A lower bound worked in full for H₂PAl with P–H at 2.4 Å, (4e, 4o)

The model geometry is Cs, with these bond lengths in Å: Al–P 2.42; each P–H 1.44. Angles: H1–P–H2 93°, H1–P–Al 87°. From there P–H1 and P–H2 are set to 2.4 Å, the pieces moving rigidly. H is the Coulomb Hamiltonian of 4 electrons in the 4 natural orbitals of a ¹A′ CASSCF/cc-pVDZ solution, with 13 inner orbitals (11 a′, 2 a″) kept full.

Orbitals (Cs labels; main atomic weights):
1 (a″): σ(P–H); H 1s 51%, P 3p 44%
2 (a′): σ(P–H); H 1s 49%, P 3p 46%
3 (a′): σ*(P–H); H 1s 49%, P 3p 47%
4 (a″): σ*(P–H); P 3p 49%, H 1s 48%

With E_pq = Σ_σ a†_pσ a_qσ, and leaving out the constant energy of the nuclei and inner orbitals, H = Σ h_pq E_pq + ½ Σ (pq|rs)(E_pq E_rs − δ_qr E_ps). The integrals below, rounded to whole millihartrees (mEh), define this finite model, whose lower bounds say nothing about the continuum. Those not related to them by permutation symmetry are zero.
h₁₁ = −1181, h₂₂ = −1169, h₃₃ = −1038, h₄₄ = −1026, h₁₄ = −23, h₂₃ = 24
(11|11) = 308, (22|22) = 302, (33|33) = 329, (44|44) = 324, (11|22) = 295, (11|33) = 303, (11|44) = 310, (22|33) = 310, (22|44) = 298, (33|44) = 311
(12|12) = 80, (13|13) = 62, (14|14) = 93, (23|23) = 90, (24|24) = 61, (34|34) = 78
(11|14) = −7, (11|23) = 16, (12|13) = 58, (12|24) = −58, (12|34) = −76, (13|24) = −60, (13|34) = −59, (14|22) = −12, (14|23) = −80, (14|33) = −11, (14|44) = 4, (22|23) = 1, (23|33) = −2, (23|44) = 7, (24|34) = 58

Enclose its lowest singlet energy E by a trial state and a certificate short enough to check.

Energy bounds are rounded outwards (lower ones down, upper ones up), and floors on eigenvalues and the certificate's constant are rounded down. Gaps come from the printed energies.

The determinant Φ with occupations |2200⟩ has E₀ = 2h₁₁ + 2h₂₂ + (11|11) + (22|22) + 4(11|22) − 2(12|12) = −3070. These orthogonal functions have its spin:
E₄₁²Φ/2, with coupling to Φ (14|14) = 93, lies −2h₁₁ + 2h₄₄ − (11|11) + (44|44) − 4(11|22) + 4(22|44) + 2(12|12) − 2(24|24) = 376 above it
E₃₂²Φ/2, with coupling to Φ (23|23) = 90, lies −2h₂₂ + 2h₃₃ − (22|22) + (33|33) − 4(11|22) + 4(11|33) + 2(12|12) − 2(13|13) = 357 above it
E₃₁E₄₂Φ, with squared norm 4 and coupling to Φ 4(13|24) − 2(14|23) = −80
E₃₁²E₄₂²Φ/4, with coupling to Φ 0
On Φ and these, H − E₀ has the lower triangle [0; 93, 376; 90, 0, 357; −80, 312, 312, 1742; 0, 90, 93, −80, 683]. The coefficients 1, −0.33, −0.34, 0.15, 0.1 give E ≤ −3070 − 95.7154/1.3245 ≤ −3142.26. Full CI, which is numerically exact, gives E ≤ −3181.038, so the correlation energy E₀ − E is 111.038 mEh.

On 4 electrons, H is a sum over pairs of K = (h + h′)/3 + v, where h and h′ act on the pair's two electrons and v is their repulsion. A singlet has on average 3 singlet and 3 triplet pairs. Each costs at least K's lowest eigenvalue for its spin (the D condition). The normalized pair 11 has 2×(−1181)/3 + 308 = −479.3, and 12 has (−1181 − 1169)/3 + 295 ± 80. Here are K's blocks, as rounded lower triangles, each with a floor on its eigenvalues that was proved by exact elimination.
Singlet 11, 14, 22, 23, 33, 44: [−479.3; −20.7, −332.7; 80.0, −82.0, −477.3; 82.0, −136.0, 12.7, −335.7; 62.0, −83.4, 90.0, 8.5, −363.0; 93.0, −5.2, 61.0, 82.0, 78.0, −360.0] ≥ −593.9
Singlet 12, 13, 24, 34: [−408.3; 82.0, −374.7; −77.7, −156.0, −372.7; −140.0, −77.7, 73.0, −299.0] ≥ −529.9
Triplet 12, 13, 24, 34: [−568.3; −34.0, −498.7; −38.3, 4.0, −494.7; 20.0, −40.3, −43.0, −455.0] ≥ −594.9
Triplet 14, 23: [−518.7; −16.0, −515.7] ≥ −533.3
So E ≥ −3×593.9 − 3×594.9 = −3566.4, a gap of 347% of the correlation energy.

Holes give the Q condition. The full shell has the Fock elements F₁₁ = −1181 + 308 + 2×295 − 80 + 2×303 − 62 + 2×310 − 93 = 708, F₂₂ = −1169 + 302 + 2×295 − 80 + 2×310 − 90 + 2×298 − 61 = 708, F₃₃ = −1038 + 329 + 2×303 − 62 + 2×310 − 90 + 2×311 − 78 = 909, F₄₄ = −1026 + 324 + 2×310 − 93 + 2×298 − 61 + 2×311 − 78 = 904, F₁₄ = 45 and F₂₃ = −47, and the energy tr(h + F) = −1185. Its 4 holes have −F for h and the same repulsion, and form 3 singlet and 3 triplet pairs.
Singlet 11, 14, 22, 23, 33, 44: [−164.0; −31.1, −134.3; 80.0, −82.0, −170.0; 82.0, −136.0, 23.6, −139.0; 62.0, −83.4, 90.0, 19.3, −277.0; 93.0, −15.6, 61.0, 82.0, 78.0, −278.7] ≥ −391.8
Singlet 12, 13, 24, 34: [−97.0; 89.7, −174.0; −85.0, −156.0, −178.3; −140.0, −85.0, 80.7, −215.3] ≥ −332.3
Triplet 12, 13, 24, 34: [−257.0; −26.3, −298.0; −31.0, 4.0, −300.3; 20.0, −33.0, −35.3, −371.3] ≥ −394.9
Triplet 14, 23: [−320.3; −16.0, −319.0] ≥ −335.7
So E ≥ −1185 − 3×391.8 − 3×394.9 = −3545.1, a gap of 328%.

Subtracting squares first does better. Let γ_pq = ⟨E_pq⟩ and Γ_pq,rs = Σ_στ ⟨a†_pσ a†_qτ a_sτ a_rσ⟩ = Γ_qp,sr = Γ_rs,pq in a real state, so that ⟨H⟩ = Σ h_pq γ_pq + ½ Σ (pr|qs) Γ_pq,rs. ‖B‖² is ⟨B†B⟩ summed over any spin components, P†_pq = a†_p↑a†_q↓ + a†_q↑a†_p↓ (one term if p = q), and σ_pq = a†_p σ a_q with Pauli's matrices.
s₁ = ‖P†₁₂ + 0.68P†₁₃ − 0.65P†₂₄ − 0.44P†₃₄‖² = 4.157 − 1.4624γ₁₁ − 1.4225γ₂₂ − 0.656γ₃₃ − 0.6161γ₄₄ + 1.8984γ₁₄ − 1.932γ₂₃ + Γ₁₂,₁₂ + Γ₁₂,₂₁ + 0.4624Γ₁₃,₁₃ + 0.4624Γ₁₃,₃₁ + 0.4225Γ₂₄,₂₄ + 0.4225Γ₂₄,₄₂ + 0.1936Γ₃₄,₃₄ + 0.1936Γ₃₄,₄₃ + 1.36Γ₁₂,₁₃ − 1.3Γ₁₂,₂₄ + 1.36Γ₁₂,₃₁ − 0.88Γ₁₂,₃₄ − 1.3Γ₁₂,₄₂ − 0.88Γ₁₂,₄₃ − 0.884Γ₁₃,₂₄ − 0.5984Γ₁₃,₃₄ − 0.884Γ₁₃,₄₂ − 0.5984Γ₁₃,₄₃ + 0.572Γ₂₄,₃₄ + 0.572Γ₂₄,₄₃
s₂ = ‖P†₁₁ + 0.85P†₂₂ + 0.37P†₄₄ + 0.35P†₃₃‖² = 1.9819 − γ₁₁ − 0.7225γ₂₂ − 0.1225γ₃₃ − 0.1369γ₄₄ + 0.5Γ₁₁,₁₁ + 0.36125Γ₂₂,₂₂ + 0.06125Γ₃₃,₃₃ + 0.06845Γ₄₄,₄₄ + 0.85Γ₁₁,₂₂ + 0.35Γ₁₁,₃₃ + 0.37Γ₁₁,₄₄ + 0.2975Γ₂₂,₃₃ + 0.3145Γ₂₂,₄₄ + 0.1295Γ₃₃,₄₄
s₃ = ‖P†₁₁ + 0.82P†₂₃ − 0.71P†₁₄ + 0.26P†₄₄‖² = 3.4206 − 1.5041γ₁₁ − 0.6724γ₂₂ − 0.6724γ₃₃ − 0.5717γ₄₄ + 1.7892γ₁₄ + 0.5Γ₁₁,₁₁ + 0.5041Γ₁₄,₁₄ + 0.5041Γ₁₄,₄₁ + 0.6724Γ₂₃,₂₃ + 0.6724Γ₂₃,₃₂ + 0.0338Γ₄₄,₄₄ − 1.42Γ₁₁,₁₄ + 1.64Γ₁₁,₂₃ + 0.26Γ₁₁,₄₄ − 1.1644Γ₁₄,₂₃ − 1.1644Γ₁₄,₃₂ − 0.3692Γ₁₄,₄₄ + 0.4264Γ₂₃,₄₄
s₄ = ‖E₂₃ − 0.84E₁₄ − 0.47E₄₁ + 0.44E₃₂‖² = 0.2209γ₁₁ + 0.1936γ₂₂ + γ₃₃ + 0.7056γ₄₄ + 0.9265Γ₁₄,₄₁ + 1.1936Γ₂₃,₃₂ + 0.7896Γ₁₁,₄₄ − 1.6792Γ₁₂,₄₃ − 2.0936Γ₁₃,₄₂ + 0.88Γ₂₂,₃₃
s₅ = ‖P†₂₂ − 0.89P†₁₄ + 0.6P†₂₃ + 0.26P†₃₃‖² = 3.3718 − 0.7921γ₁₁ − 1.36γ₂₂ − 0.4276γ₃₃ − 0.7921γ₄₄ − 1.512γ₂₃ + 0.7921Γ₁₄,₁₄ + 0.7921Γ₁₄,₄₁ + 0.5Γ₂₂,₂₂ + 0.36Γ₂₃,₂₃ + 0.36Γ₂₃,₃₂ + 0.0338Γ₃₃,₃₃ − 1.78Γ₁₄,₂₂ − 1.068Γ₁₄,₂₃ − 1.068Γ₁₄,₃₂ − 0.4628Γ₁₄,₃₃ + 1.2Γ₂₂,₂₃ + 0.26Γ₂₂,₃₃ + 0.312Γ₂₃,₃₃
s₆ = ‖E₂₄ + 0.78E₃₄ + 0.23E₄₂‖² = 0.0529γ₂₂ + 1.6084γ₄₄ + 1.0529Γ₂₄,₄₂ + 0.6084Γ₃₄,₄₃ + 0.46Γ₂₂,₄₄ + 0.3588Γ₂₃,₄₄ + 1.56Γ₂₄,₄₃
s₇ = ‖P†₁₃ − 0.83P†₁₂ − 0.4P†₂₄ + 0.27P†₃₄‖² = 3.8436 − 1.6889γ₁₁ − 0.8489γ₂₂ − 1.0729γ₃₃ − 0.2329γ₄₄ − 1.204γ₁₄ + 1.876γ₂₃ + 0.6889Γ₁₂,₁₂ + 0.6889Γ₁₂,₂₁ + Γ₁₃,₁₃ + Γ₁₃,₃₁ + 0.16Γ₂₄,₂₄ + 0.16Γ₂₄,₄₂ + 0.0729Γ₃₄,₃₄ + 0.0729Γ₃₄,₄₃ − 1.66Γ₁₂,₁₃ + 0.664Γ₁₂,₂₄ − 1.66Γ₁₂,₃₁ − 0.4482Γ₁₂,₃₄ + 0.664Γ₁₂,₄₂ − 0.4482Γ₁₂,₄₃ − 0.8Γ₁₃,₂₄ + 0.54Γ₁₃,₃₄ − 0.8Γ₁₃,₄₂ + 0.54Γ₁₃,₄₃ − 0.216Γ₂₄,₃₄ − 0.216Γ₂₄,₄₃
s₈ = ‖σ₂₂ + 0.85σ₁₁‖² = 2.1675γ₁₁ + 3γ₂₂ − 2.1675Γ₁₁,₁₁ − 1.7Γ₁₂,₁₂ − 3.4Γ₁₂,₂₁ − 3Γ₂₂,₂₂

In ⟨H⟩ − 83.1s₁ − 77s₂ − 49s₃ − 24s₄ − 45s₅ − 13.3s₆ − 12.8s₇ − 3.8s₈, these coefficients change:
constant: −4.157×83.1 − 1.9819×77 − 3.4206×49 − 3.3718×45 − 3.8436×12.8 ≥ −866.6
γ₁₁: −1181 + 1.4624×83.1 + 77 + 1.5041×49 − 0.2209×24 + 0.7921×45 + 1.6889×12.8 − 2.1675×3.8 ≈ −865.05
γ₂₂: −1169 + 1.4225×83.1 + 0.7225×77 + 0.6724×49 − 0.1936×24 + 1.36×45 − 0.0529×13.3 + 0.8489×12.8 − 3×3.8 ≈ −906.89
γ₃₃: −1038 + 0.656×83.1 + 0.1225×77 + 0.6724×49 − 24 + 0.4276×45 + 1.0729×12.8 ≈ −932.13
γ₄₄: −1026 + 0.6161×83.1 + 0.1369×77 + 0.5717×49 − 0.7056×24 + 0.7921×45 − 1.6084×13.3 + 0.2329×12.8 ≈ −935.95
γ₁₄: −46 − 1.8984×83.1 − 1.7892×49 + 1.204×12.8 ≈ −276.02
γ₂₃: 48 + 1.932×83.1 + 1.512×45 − 1.876×12.8 ≈ 252.58
Γ₁₁,₁₁: 154 − 0.5×77 − 0.5×49 + 2.1675×3.8 ≈ 99.24
Γ₁₂,₁₂: 295 − 83.1 − 0.6889×12.8 + 1.7×3.8 ≈ 209.54
Γ₁₂,₂₁: 80 − 83.1 − 0.6889×12.8 + 3.4×3.8 ≈ 1
Γ₁₃,₁₃: 303 − 0.4624×83.1 − 12.8 ≈ 251.77
Γ₁₃,₃₁: 62 − 0.4624×83.1 − 12.8 ≈ 10.77
Γ₁₄,₁₄: 310 − 0.5041×49 − 0.7921×45 ≈ 249.65
Γ₁₄,₄₁: 93 − 0.5041×49 − 0.9265×24 − 0.7921×45 ≈ 10.42
Γ₂₂,₂₂: 151 − 0.36125×77 − 0.5×45 + 3×3.8 ≈ 112.08
Γ₂₃,₂₃: 310 − 0.6724×49 − 0.36×45 ≈ 260.85
Γ₂₃,₃₂: 90 − 0.6724×49 − 1.1936×24 − 0.36×45 ≈ 12.21
Γ₂₄,₂₄: 298 − 0.4225×83.1 − 0.16×12.8 ≈ 260.84
Γ₂₄,₄₂: 61 − 0.4225×83.1 − 1.0529×13.3 − 0.16×12.8 ≈ 9.84
Γ₃₃,₃₃: 164.5 − 0.06125×77 − 0.0338×45 ≈ 158.26
Γ₃₄,₃₄: 311 − 0.1936×83.1 − 0.0729×12.8 ≈ 293.98
Γ₃₄,₄₃: 78 − 0.1936×83.1 − 0.6084×13.3 − 0.0729×12.8 ≈ 52.89
Γ₄₄,₄₄: 162 − 0.06845×77 − 0.0338×49 ≈ 155.07
Γ₁₁,₁₄: −14 + 1.42×49 = 55.58
Γ₁₁,₂₂: 80 − 0.85×77 = 14.55
Γ₁₁,₂₃: 116 − 1.64×49 = 35.64
Γ₁₁,₃₃: 62 − 0.35×77 = 35.05
Γ₁₁,₄₄: 93 − 0.37×77 − 0.26×49 − 0.7896×24 ≈ 32.82
Γ₁₂,₁₃: 32 − 1.36×83.1 + 1.66×12.8 ≈ −59.77
Γ₁₂,₂₄: −116 + 1.3×83.1 − 0.664×12.8 ≈ −16.47
Γ₁₂,₃₁: 116 − 1.36×83.1 + 1.66×12.8 ≈ 24.23
Γ₁₂,₃₄: −120 + 0.88×83.1 + 0.4482×12.8 ≈ −41.14
Γ₁₂,₄₂: −24 + 1.3×83.1 − 0.664×12.8 ≈ 75.53
Γ₁₂,₄₃: −160 + 0.88×83.1 + 1.6792×24 + 0.4482×12.8 ≈ −40.83
Γ₁₃,₂₄: −152 + 0.884×83.1 + 0.8×12.8 ≈ −68.3
Γ₁₃,₃₄: −118 + 0.5984×83.1 − 0.54×12.8 ≈ −75.18
Γ₁₃,₄₂: −160 + 0.884×83.1 + 2.0936×24 + 0.8×12.8 ≈ −26.05
Γ₁₃,₄₃: −22 + 0.5984×83.1 − 0.54×12.8 ≈ 20.82
Γ₁₄,₂₂: −116 + 1.78×45 = −35.9
Γ₁₄,₂₃: −152 + 1.1644×49 + 1.068×45 ≈ −46.88
Γ₁₄,₃₂: −120 + 1.1644×49 + 1.068×45 ≈ −14.88
Γ₁₄,₃₃: −118 + 0.4628×45 ≈ −97.17
Γ₁₄,₄₄: 8 + 0.3692×49 ≈ 26.09
Γ₂₂,₂₃: 2 − 1.2×45 = −52
Γ₂₂,₃₃: 90 − 0.2975×77 − 0.88×24 − 0.26×45 ≈ 34.27
Γ₂₂,₄₄: 61 − 0.3145×77 − 0.46×13.3 ≈ 30.67
Γ₂₃,₃₃: −4 − 0.312×45 = −18.04
Γ₂₃,₄₄: 116 − 0.4264×49 − 0.3588×13.3 ≈ 90.33
Γ₂₄,₃₄: 14 − 0.572×83.1 + 0.216×12.8 ≈ −30.77
Γ₂₄,₄₃: 116 − 0.572×83.1 − 1.56×13.3 + 0.216×12.8 ≈ 50.48
Γ₃₃,₄₄: 78 − 0.1295×77 ≈ 68.03
Sharing each, unrounded, among its equal moments gives new integrals, and a new K.
Singlet 11, 14, 22, 23, 33, 44: [−378.23; −25.76, −340.26; 14.55, −25.39, −380.43; 25.20, −30.88, 22.76, −339.95; 35.05, −68.71, 34.27, 46.78, −304.90; 32.82, −46.61, 30.67, 63.88, 68.03, −313.82] ≥ −394.40
Singlet 12, 13, 24, 34: [−380.10; 24.33, −336.51; −16.47, −47.18, −343.60; −40.98, −73.19, 51.95, −275.83] ≥ −394.37
Triplet 12, 13, 24, 34: [−382.11; 0.10, −358.06; 0.00, −21.12, −363.28; −0.15, −2.00, 1.47, −381.60] ≥ −382.17
Triplet 14, 23: [−361.10; −16.00, −364.36] ≥ −378.82
So E ≥ −866.6 − 3×394.40 − 3×382.17 = −3196.31, a gap of 14%, and with the short trial state −3196.31 ≤ E ≤ −3142.26.

What each square buys, with the weights optimized afresh each time:
square | E ≥ with those up to it | E ≥ with all but it
s₁ | −3344.9 | −3402
s₂ | −3276.4 | −3298.9
s₃ | −3264.2 | −3247.9
s₄ | −3238.1 | −3247.3
s₅ | −3218.7 | −3237.9
s₆ | −3211.6 | −3203.2
s₇ | −3208.9 | −3211.6
s₈ | −3195.9 | −3208.9

A semidefinite program over all squares of aa, a†a† and a†a (DQG) certifies −3183.08 (a gap of 1.8%, in 0.02 s). Adding T1 and T2′, the sums of two squares of cubic operators whose three-electron terms cancel, gives −3181.104 (a gap of 0.059%, in 0.04 s).